# Bounds from the two-particle reduced Hamiltonian: one B–C σ bond and one C–C π bond of vinylborane with its H4–C1–C2–B dihedral at 65°

Vinylborane (C₂H₅B, SMILES C=CB, with its heavy atoms numbered from the left), turned about its C1–C2 bond so that the dihedral H4–C1–C2–B is 65° (from 0°). Bond lengths in Å: C1–C2 1.33; C2–B 1.54. We keep 4 electrons in 4 localized RHF/6-31G* orbitals, and freeze the other 18. Filled in the mean field: 1 = σ(C2–B), 2 = π(C1–C2). Empty: 3 = π*(C1–C2), 4 = σ*(C2–B).

H = Σ h_pq E_pq + ½ Σ (pq|rs) (E_pq E_rs − δ_qr E_ps), where E_pq = a†_p↑ a_q↑ + a†_p↓ a_q↓. It is defined by these rounded integrals, in units of 10 millihartree, with h_pq = h_qp and (pq|rs) = (qp|rs) = (rs|pq). Any others are zero.
h11 = −207, h22 = −156, h33 = −128, h44 = −109, h12 = −9, h13 = 3, h14 = −18, h23 = 22, h24 = −1, h34 = −5
(11|11) = 67, (11|22) = 40, (11|33) = 39, (11|44) = 58, (22|22) = 42, (22|33) = 44, (22|44) = 37, (33|33) = 51, (33|44) = 36, (44|44) = 56
(12|12) = 3, (13|13) = 2, (14|14) = 13, (23|23) = 12, (24|24) = 1, (34|34) = 1
(11|12) = 1, (11|13) = −2, (11|14) = 6, (11|23) = −11, (11|34) = −1, (22|12) = 1, (22|13) = −1, (22|14) = 7, (22|23) = −2, (22|24) = 1, (22|34) = −1, (33|12) = 1, (33|14) = 8, (33|23) = 2, (33|24) = 1, (33|34) = −1, (44|12) = 1, (44|13) = −2, (44|14) = 3, (44|23) = −10, (44|34) = −1
(12|13) = −3, (12|24) = 1, (12|34) = −1, (13|23) = 1, (13|24) = −1, (13|34) = 2, (14|23) = −4, (14|34) = −1, (23|34) = 1, (24|34) = −1

Proved bounds are rounded outwards, and the gaps between them come from the printed numbers. Means, estimates and other approximate numbers below are rounded one at a time, so a list of them can miss its exact total in the last digit, and one that shows as zero may just be small. The bounds and gains that are used to compare choices come from unrounded coefficients, so a proof with rounded ones can differ from them. Choices that are combined are tuned again together, so their gains do not simply add.

The aim is to bound the lowest energy E of 4 electrons from below, with a proof that diagonalizes only a two-particle matrix.

## A trial state

H is small enough to diagonalize numerically, so we use the ground state and its energy to choose a short trial state, allowing up to nine configurations and 36 determinants in all. For an upper bound, mix these configurations, where |20↑↓⟩ means a†_1↑ a†_1↓ a†_3↑ a†_4↓ acting on the vacuum, and so on:
φ1 = |2200⟩
φ2 = |2020⟩
φ3 = |0202⟩
φ4 = |↑↑↓↓⟩ − 2|↑↓↑↓⟩ + |↑↓↓↑⟩ + |↓↑↑↓⟩ − 2|↓↑↓↑⟩ + |↓↓↑↑⟩
φ5 = |20↑↓⟩ − |20↓↑⟩
The determinant |2200⟩ has the energy −2·207 − 2·156 + 67 + 42 + 4·40 − 2·3 = −463. By the Slater–Condon rules, the lower triangle of ⟨φi|H + 463|φj⟩ is
φ1: 0
φ2: 12, 63
φ3: 13, 0, 177
φ4: −24, −18, −18, 1542
φ5: 0, −16, 0, 36, 190
Take ψ = 100 φ1 − 18 φ2 − 7 φ3 + φ4 − 2 φ5. Then ⟨ψ|H + 463|ψ⟩ = −35209 and ⟨ψ|ψ⟩ = 10393, so E ≤ −463 − 35209/10393 ≤ −466.38.

## Putting every pair in the lowest pair state

Each of N particles belongs to N − 1 pairs, so H is the sum over all pairs of M/(N − 1), where M = h(1) + h(2) + (N − 1) v(1, 2) is Coleman's reduced Hamiltonian for two particles, and v is the repulsion. If M's lowest eigenvalue is m, then M − m is a sum of projectors on pair states, each of which contributes the square of an operator that removes a pair. There are N(N − 1)/2 pairs, so E ≥ N m/2.

Write s12 for the singlet pair state of orbitals 1 and 2, t12 for their triplets, and so on. The diagonal of M is 2 h_pp + (N − 1)(pp|pp) for s_pp, and h_pp + h_qq + (N − 1)((pp|qq) ± (pq|pq)) for s_pq and t_pq. All eigenvalues below include the off-diagonal elements too, and were bounded in exact arithmetic.

With N = 4 electrons, the diagonal is
s11 −213, s12 −234, s13 −212, s14 −103, s22 −186, s23 −116, s24 −151, s33 −103, s34 −126, s44 −50
t12 −252, t13 −224, t14 −181, t23 −188, t24 −157, t34 −132
Its lowest singlet and triplet eigenvalues are at least −250.52 and −252.87, so E ≥ −2·252.87 = −505.74.

The same can be done with the 4 holes. The completely filled state has the energy −32. Holes repel each other as electrons do, and their one-particle matrix is minus the Fock matrix of that state, h′_pq = −h_pq − Σ_r (2 (pq|rr) − (pr|rq)):
h′11 = −116, h′22 = −112, h′33 = −146, h′44 = −194, h′12 = 4, h′13 = 4, h′14 = −18, h′23 = 16, h′24 = −1, h′34 = 11

With N = 4 holes, the diagonal is
s11 −31, s12 −99, s13 −139, s14 −97, s22 −98, s23 −90, s24 −192, s33 −139, s34 −229, s44 −220
t12 −117, t13 −151, t14 −175, t23 −162, t24 −198, t34 −235
Its lowest singlet and triplet eigenvalues are at least −244.46 and −238.98, so E ≥ −32 − 2·244.46 = −520.92.

Electrons do better, so go on with electrons. The bound is still about 39.4 below the upper bound.

## Limits on how the pairs can be distributed

From now on let s12 and t12 also stand for the mean numbers of electron pairs in those states, and n1 for the mean number of electrons in orbital 1. Counting pairs gives 3 n1 = 2 s11 + Σ_q (s1q + t1q), over q ≠ 1. The bound lets all 6 pairs sit in one state, which fermions can't do. None of these quantities can be negative:
- 3 − Σ s, summed over all singlet states, which is half the excess of the total spin squared over its least value.
- 1 − n_p + s_pp, 2 − n_p − n_q + 2 s_pq and 6 − 3 n_p − 3 n_q + 2 t_pq, from squaring the operators that add a pair of electrons (the Q condition).
- n_p − 2 s_pp, n_p + s_pq − t_pq and 3 n_p − 3 s_pq − t_pq, from squaring the operators that flip a spin in p, or move a particle from p to q without or with a spin matrix (the G condition).
Subtracting any positive multiples of them from H only lowers it, and changes only the diagonal of M and a constant. Subtracting x s_pq or x t_pq lowers that element by 3x, and subtracting x n_p lowers each element by x for each of its particles in p.

Optimizing all 45 quantities together shows that they could raise the bound to about −483.70 (computed, not proved), and we look for a short proof that comes close to that. We add a few quantities at a time, and stop when the rest would close little of the gap to the upper bound.

## Round 1

The bound so far would be reached by about these numbers of pairs, after sharing out any under 0.1 among the rest:
t12 = 6
They imply n ≈ (2.00, 2.00, 0.00, 0.00), against (1.99, 1.93, 0.06, 0.01) in ψ. By itself a quantity can help only if it is negative for these numbers, and it can be used most heavily if it is nearly zero in ψ. Each table has a selection of the quantities not yet subtracted. Of those that are clearly negative, it has up to seven that are most negative compared with their effect on M, and any with Σ s. Of those that are clearly positive, it has the one that is smallest in ψ. The last column is what each quantity would add alone, with the best multiples (computed, not proved).

| quantity | for these numbers | in ψ | gain |
| --- | --- | --- | --- |
| 3 − Σ s | 3.00 | 0.00 | 0.0 |
| 1 − n1 + s11 | −1.00 | 0.00 | 7.5 |
| 1 − n2 + s22 | −1.00 | 0.03 | 7.1 |
| 2 − n1 − n2 + 2 s12 | −2.00 | 0.00 | 1.1 |
| n1 + s12 − t12 | −4.00 | 0.07 | 1.8 |
| n2 + s12 − t12 | −4.00 | 0.01 | 2.0 |

Optimizing these together, and leaving out those that add little, leads us to subtract
3.4(3 − Σ s) + 4.3(1 − n1 + s11) + 23.3(1 − n2 + s22)

This leaves the constant 37.8 to pay, and the diagonal of M becomes
s11 −207.1, s12 −196.2, s13 −197.5, s14 −88.5, s22 −199.1, s23 −82.5, s24 −117.5, s33 −92.8, s34 −115.8, s44 −39.8
t12 −224.4, t13 −219.7, t14 −176.7, t23 −164.7, t24 −133.7, t34 −132
Its lowest singlet and triplet eigenvalues are at least −226.56 and −226.57, so E ≥ −2·226.57 − 37.8 = −490.94.

## Round 2

The bound so far would be reached by about these numbers of pairs, after sharing out any under 0.1 among the rest:
s11 = 1.47, s12 = 0.78, s13 = 0.73, t12 = 2.26, t13 = 0.76
They imply n ≈ (2.49, 1.01, 0.50, 0.00).

| quantity | for these numbers | in ψ | gain |
| --- | --- | --- | --- |
| n1 − 2 s11 | −0.45 | 0.00 | 4.5 |
| n2 + s12 − t12 | −0.47 | 0.01 | 0.5 |
| 3 n2 − 3 s12 − t12 | −1.56 | 0.03 | 2.3 |
| 6 − 3 n1 − 3 n3 + 2 t13 | −1.44 | 0.03 | 4.9 |
| n3 + s13 − t13 | 0.47 | 0.00 | 0.0 |
| 3 n3 − 3 s13 − t13 | −1.46 | 0.00 | 4.3 |
| 2 − n1 − n4 + 2 s14 | −0.49 | 0.00 | 5.1 |
| 6 − 3 n1 − 3 n4 + 2 t14 | −1.47 | 0.00 | 5.4 |

Optimizing these together with the ones subtracted earlier, and leaving out those that add little, leads us to subtract, in all,
22.4(1 − n1 + s11) + 5(6 − 3 n1 − 3 n3 + 2 t13) + 10.1(2 − n1 − n4 + 2 s14)

This leaves the constant 72.6 to pay, and the diagonal of M becomes
s11 −185.2, s12 −186.5, s13 −149.5, s14 −106, s22 −186, s23 −101, s24 −140.9, s33 −73, s34 −100.9, s44 −29.8
t12 −204.5, t13 −191.5, t14 −123.4, t23 −173, t24 −146.9, t34 −106.9
Its lowest singlet and triplet eigenvalues are at least −205.79 and −205.79, so E ≥ −2·205.79 − 72.6 = −484.18.

## Where the slack is

As we saw, all the quantities together give about −483.70. They only change the diagonal of M. The full D, Q and G conditions, whose squares also mix different orbitals, would give about −466.68 with the same limit on the spin (both computed, not proved).

The lower bound is at most 17.80 below the upper bound. Evaluating each nonnegative part in ψ shows where that slack lies.

| part | slack |
| --- | --- |
| 22.4(1 − n1 + s11) | 0.11 |
| 5(6 − 3 n1 − 3 n3 + 2 t13) | 0.15 |
| 10.1(2 − n1 − n4 + 2 s14) | 0.02 |
| the pairs above the lowest eigenvalue of M | 17.52 |

## Result

So −484.18 ≤ E ≤ −466.38 is proved for this Hamiltonian. The window is 17.80 wide (about 178 millihartree). Diagonalizing in floating point gives E ≈ −466.55, which isn't part of the proof.

# The same method for 4 electrons in 4 orbitals of vinylborane with its H4–C1–C2–B dihedral at 80°

Vinylborane (C₂H₅B, SMILES C=CB, with its heavy atoms numbered from the left), turned about its C1–C2 bond so that the dihedral H4–C1–C2–B is 80° (from 0°). Bond lengths in Å: C1–C2 1.33; C2–B 1.54. We keep 4 electrons in 4 localized RHF/6-31G* orbitals, and freeze the other 18. Filled in the mean field: 1 = σ(C2–B), 2 = π(C1–C2–B). Empty: 3 = π*(C1–C2), 4 = σ*(C2–B).

H = Σ h_pq E_pq + ½ Σ (pq|rs) (E_pq E_rs − δ_qr E_ps), where E_pq = a†_p↑ a_q↑ + a†_p↓ a_q↓. It is defined by these rounded integrals, in units of 10 millihartree, with h_pq = h_qp and (pq|rs) = (qp|rs) = (rs|pq). Any others are zero.
h11 = −204, h22 = −159, h33 = −127, h44 = −109, h12 = −15, h13 = 4, h14 = −17, h23 = 22, h24 = −4, h34 = −5
(11|11) = 65, (11|22) = 41, (11|33) = 36, (11|44) = 57, (22|22) = 42, (22|33) = 42, (22|44) = 39, (33|33) = 51, (33|44) = 34, (44|44) = 56
(12|12) = 3, (13|13) = 2, (14|14) = 12, (23|23) = 11, (24|24) = 2, (34|34) = 1
(11|12) = 2, (11|13) = −3, (11|14) = 6, (11|23) = −10, (11|24) = 1, (11|34) = −2, (22|12) = 2, (22|13) = −1, (22|14) = 6, (22|23) = −4, (22|24) = 2, (22|34) = −2, (33|12) = 1, (33|14) = 7, (33|23) = 4, (33|24) = 2, (33|34) = −1, (44|12) = 3, (44|13) = −3, (44|14) = 2, (44|23) = −9, (44|34) = −2
(12|13) = −2, (12|14) = −1, (12|23) = −1, (12|24) = 1, (12|34) = −1, (13|23) = 1, (13|24) = −1, (13|34) = 1, (14|23) = −3, (14|24) = 2, (14|34) = −2, (23|34) = 2, (24|34) = −1

The aim is to bound the lowest energy E of 4 electrons from below, with a proof that diagonalizes only a two-particle matrix.

## A trial state

H is small enough to diagonalize numerically, so we use the ground state and its energy to choose a short trial state, allowing up to nine configurations and 36 determinants in all. For an upper bound, mix these configurations, where |2↑↓0⟩ means a†_1↑ a†_1↓ a†_2↑ a†_3↓ acting on the vacuum, and so on:
φ1 = |2200⟩
φ2 = |2020⟩
φ3 = |0202⟩
φ4 = |↑↓↑↓⟩ − |↑↓↓↑⟩ − |↓↑↑↓⟩ + |↓↑↓↑⟩
φ5 = |2↑↓0⟩ − |2↓↑0⟩
φ6 = |20↑↓⟩ − |20↓↑⟩
φ7 = |↑↓20⟩ − |↓↑20⟩
φ8 = |0022⟩
The determinant |2200⟩ has the energy −2·204 − 2·159 + 65 + 42 + 4·41 − 2·3 = −461. By the Slater–Condon rules, the lower triangle of ⟨φi|H + 461|φj⟩ is
φ1: 0
φ2: 11, 55
φ3: 12, 0, 175
φ4: 8, 2, 2, 406
φ5: 0, 16, 0, −2, 68
φ6: 0, −20, 0, −42, 6, 178
φ7: −2, −24, 0, −40, −4, −2, 164
φ8: 0, 12, 11, 8, 0, 0, 4, 230
Take ψ = 50 φ1 − 11 φ2 − 3 φ3 − φ4 + 2 φ5 − 2 φ6 − φ7 + φ8. Then ⟨ψ|H + 461|ψ⟩ = −8976 and ⟨ψ|ψ⟩ = 2653, so E ≤ −461 − 8976/2653 ≤ −464.38.

## Putting every pair in the lowest pair state

All eigenvalues below include the off-diagonal elements too, and were bounded in exact arithmetic.

With N = 4 electrons, the diagonal is
s11 −213, s12 −231, s13 −217, s14 −106, s22 −192, s23 −127, s24 −145, s33 −101, s34 −131, s44 −50
t12 −249, t13 −229, t14 −178, t23 −193, t24 −157, t34 −137
Its lowest singlet and triplet eigenvalues are at least −251.88 and −250.21, so E ≥ −2·251.88 = −503.76.

The same can be done with the 4 holes. The completely filled state has the energy −50. Holes repel each other as electrons do, and their one-particle matrix is minus the Fock matrix of that state, h′_pq = −h_pq − Σ_r (2 (pq|rr) − (pr|rq)):
h′11 = −112, h′22 = −111, h′33 = −134, h′44 = −192, h′12 = 6, h′13 = 4, h′14 = −15, h′23 = 13, h′24 = −3, h′34 = 16

With N = 4 holes, the diagonal is
s11 −29, s12 −91, s13 −132, s14 −97, s22 −96, s23 −86, s24 −180, s33 −115, s34 −221, s44 −216
t12 −109, t13 −144, t14 −169, t23 −152, t24 −192, t34 −227
Its lowest singlet and triplet eigenvalues are at least −240.81 and −231.11, so E ≥ −50 − 2·240.81 = −531.62.

Electrons do better, so go on with electrons. The bound is still about 39.4 below the upper bound.

## Limits on how the pairs can be distributed

From now on let s12 and t12 also stand for the mean numbers of electron pairs in those states, and n1 for the mean number of electrons in orbital 1. Counting pairs gives 3 n1 = 2 s11 + Σ_q (s1q + t1q), over q ≠ 1. None of these quantities can be negative:
- 3 − Σ s, summed over all singlet states, which is half the excess of the total spin squared over its least value.
- 1 − n_p + s_pp, 2 − n_p − n_q + 2 s_pq and 6 − 3 n_p − 3 n_q + 2 t_pq, from squaring the operators that add a pair of electrons (the Q condition).
- n_p − 2 s_pp, n_p + s_pq − t_pq and 3 n_p − 3 s_pq − t_pq, from squaring the operators that flip a spin in p, or move a particle from p to q without or with a spin matrix (the G condition).
Subtracting x s_pq or x t_pq lowers that element by 3x, and subtracting x n_p lowers each element by x for each of its particles in p.

Optimizing all 45 quantities together shows that they could raise the bound to about −489.42 (computed, not proved), and we look for a short proof that comes close to that.

## Round 1

The bound so far would be reached by about these numbers of pairs, after sharing out any under 0.1 among the rest:
s11 = 1.02, s12 = 3.46, s13 = 1.32, s22 = 0.2
They imply n ≈ (2.27, 1.29, 0.44, 0.00), against (1.99, 1.90, 0.10, 0.01) in ψ. That puts more than two electrons in orbital 1. The last column is what each quantity would add alone, with the best multiples (computed, not proved).

| quantity | for these numbers | in ψ | gain |
| --- | --- | --- | --- |
| 3 − Σ s | −3.00 | 0.00 | 1.7 |
| 1 − n1 + s11 | −0.25 | 0.00 | 0.3 |
| n1 − 2 s11 | 0.23 | 0.00 | 0.0 |
| 6 − 3 n1 − 3 n2 + 2 t12 | −4.68 | 0.00 | 1.4 |
| 3 n1 − 3 s12 − t12 | −3.56 | 0.30 | 2.1 |
| 3 n2 − 3 s12 − t12 | −6.52 | 0.02 | 3.3 |
| 6 − 3 n1 − 3 n3 + 2 t13 | −2.14 | 0.02 | 2.9 |
| 3 n3 − 3 s13 − t13 | −2.64 | 0.01 | 3.2 |

Optimizing these together, and leaving out those that add little, leads us to subtract
14.2(1 − n1 + s11) + 3.1(3 n2 − 3 s12 − t12) + 3.2(6 − 3 n1 − 3 n3 + 2 t13)

This leaves the constant 33.4 to pay, and the diagonal of M becomes
s11 −208, s12 −188.6, s13 −183.6, s14 −82.2, s22 −210.6, s23 −126.7, s24 −154.3, s33 −81.8, s34 −121.4, s44 −50
t12 −225.2, t13 −214.8, t14 −154.2, t23 −192.7, t24 −166.3, t34 −127.4
Its lowest singlet and triplet eigenvalues are at least −228.29 and −228.28, so E ≥ −2·228.29 − 33.4 = −489.98.

## Where the slack is

As we saw, all the quantities together give about −489.42. They only change the diagonal of M. The full D, Q and G conditions, whose squares also mix different orbitals, would give about −464.74 with the same limit on the spin (both computed, not proved).

The lower bound is at most 25.60 below the upper bound.

| part | slack |
| --- | --- |
| 14.2(1 − n1 + s11) | 0.05 |
| 3.1(3 n2 − 3 s12 − t12) | 0.06 |
| 3.2(6 − 3 n1 − 3 n3 + 2 t13) | 0.07 |
| the pairs above the lowest eigenvalue of M | 25.41 |
| rounding of the total and of the rows above | 0.01 |

## Result

So −489.98 ≤ E ≤ −464.38 is proved for this Hamiltonian. The window is 25.60 wide (about 256 millihartree). Diagonalizing in floating point gives E ≈ −464.60, which isn't part of the proof.